The first electron miniband of an InGaAs-based superlattice with six layers in 20.2 nm

At zero in-plane momentum, an electron's envelope u(z) has H = −(d/dz) p (d/dz) + V, with p = (38.1/m) meV nm² for a relative mass m. These model layers repeat without end:

layer | material | d (nm) | V (meV) | m
1 | In0.52Al0.48As | 2.5 | 520 | 0.075
2 | In0.53Ga0.47As | 5 | 0 | 0.043
3 | In0.52Al0.48As | 1.2 | 520 | 0.075
4 | In0.53Ga0.47As | 4 | 0 | 0.043
5 | In0.52Al0.48As | 1.5 | 520 | 0.075
6 | In0.53Ga0.47As | 6 | 0 | 0.043

Enclose miniband 1 for all Bloch vectors, in meV.

All bounds are rounded outwards (lower ones down, upper ones up). Widths, gaps and percentages come from the printed bounds.

A free (Neumann) cut lets u jump, so it can only lower the levels. A hard (Dirichlet) one forces u = 0, and can only raise them. Neither leaves any dependence on the Bloch vector. Cutting all six interfaces leaves boxes with levels V + p(jπ/d)², from j = 0 if free and j = 1 if hard. Here p ≈ 508, 886, 508, 886, 508, 886 and pπ²/d² ≈ 802, 350, 3482, 547, 2228, 243. Rounded outwards, the free levels start 0, 0 and the hard ones 243, 350.

Cutting through the middles of layers 1, 3 and 5 leaves three wells.

between layers | lowest free levels ≥ | lowest hard levels ≤
1 and 3 | 92.1 | 162.6
3 and 5 | 104.2 | 245.4
5 and 1 | 79.3, 338.4 | 120.7, 498.3

Sorted, these put miniband 1 in [79.3, 120.7] and miniband 2 above 92.1, which doesn't separate them.

Each level is certified by a count. A layer's solution with end values u and w gives ⟨H − E⟩ = a(u² + w²) − 2buw, where q = √(|E − V|/p), a = pq cot qd and b = pq/sin qd (hyperbolic if E < V). Adding these forms gives an exact Schur complement, a cyclic matrix in which neighbouring interfaces couple by −b (the last by +b if u is antiperiodic). So the levels below E number Σ ⌊qd/π⌋, over layers with E > V, plus that matrix's negative pivots (Wittrick–Williams).

By Floquet theory the bottom of miniband 1 is the first periodic level. At E = 87.7, with p and q unrounded in the later columns:

layer | E − V | q | qd | a | b
1 | −432.3 | 0.9225 | 2.306 | 478.02 | 94.32
2 | 87.7 | 0.3146 | 1.573 | −0.63 | 278.76
3 | −432.3 | 0.9225 | 1.107 | 583.60 | 347.82
4 | 87.7 | 0.3146 | 1.258 | 90.02 | 292.93
5 | −432.3 | 0.9225 | 1.384 | 531.45 | 250.66
6 | 87.7 | 0.3146 | 1.888 | −91.41 | 293.36

From the interface before layer 1, the diagonal is 386.61, 477.39, 582.97, 673.62, 621.47, 440.04 and the corner entry −293.36. These rounded entries have pivots 387, 454, 412, 380, 396, 0.77, of the same signs as the exact ones, so the count is 0 + 0 = 0 and the bottom is above 87.7.

The top of miniband 1 is the first antiperiodic level. At E = 93.1:

layer | E − V | q | qd | a | b
1 | −426.9 | 0.9167 | 2.292 | 475.30 | 95.12
2 | 93.1 | 0.3242 | 1.621 | −14.36 | 287.57
3 | −426.9 | 0.9167 | 1.100 | 581.73 | 348.64
4 | 93.1 | 0.3242 | 1.297 | 80.79 | 298.36
5 | −426.9 | 0.9167 | 1.375 | 529.29 | 251.55
6 | 93.1 | 0.3242 | 1.945 | −112.76 | 308.55

From the interface before layer 1, the diagonal is 362.54, 460.94, 567.37, 662.52, 610.08, 416.53 and the corner entry 308.55. These rounded entries have pivots 363, 436, 378, 341, 349, −0.28, of the same signs as the exact ones, so the count is 0 + 1 = 1 and the top is below 93.1.

Bisecting on the same count gives the levels for each choice of cut:

cut at | bottom ≥ | top ≤ | excess over the last row's width | time
every interface | 0 | 243 | 4442% | –
every barrier | 79.3 | 120.7 | 674% | 0.2 s
middle of layer 1 only | 86.59 | 95.64 | 69% | 85 ms on average
middle of layer 2 only | 87.04 | 93.15 | 14% | –
middle of layer 3 only | 87.73 | 94.02 | 18% | –
middle of layer 4 only | 87.36 | 96.69 | 74% | –
middle of layer 5 only | 82.8 | 105.8 | 330% | –
middle of layer 6 only | 86.0 | 106.9 | 291% | –
no cut | 87.74 | 93.09 | – | 46 ms

The free cut in layer 5 loses about 4.9 at the bottom. Adding γu² just after it and subtracting γu² just before it changes nothing in the uncut crystal, but makes the bound 86.10 at γ = 67, 87.72 at γ = 130 and 67.86 at γ = 270 meV nm. These γ are chosen from the uncut crystal's edge state, as about half, once and twice its p(du/dz)/u ≈ 134 there.

With no cut, the bottom is also at most 87.75 and the top at least 93.08, so the width lies in [5.33, 5.35]. Miniband 2 starts in [107.57, 107.58], so the gap above lies in [14.48, 14.50].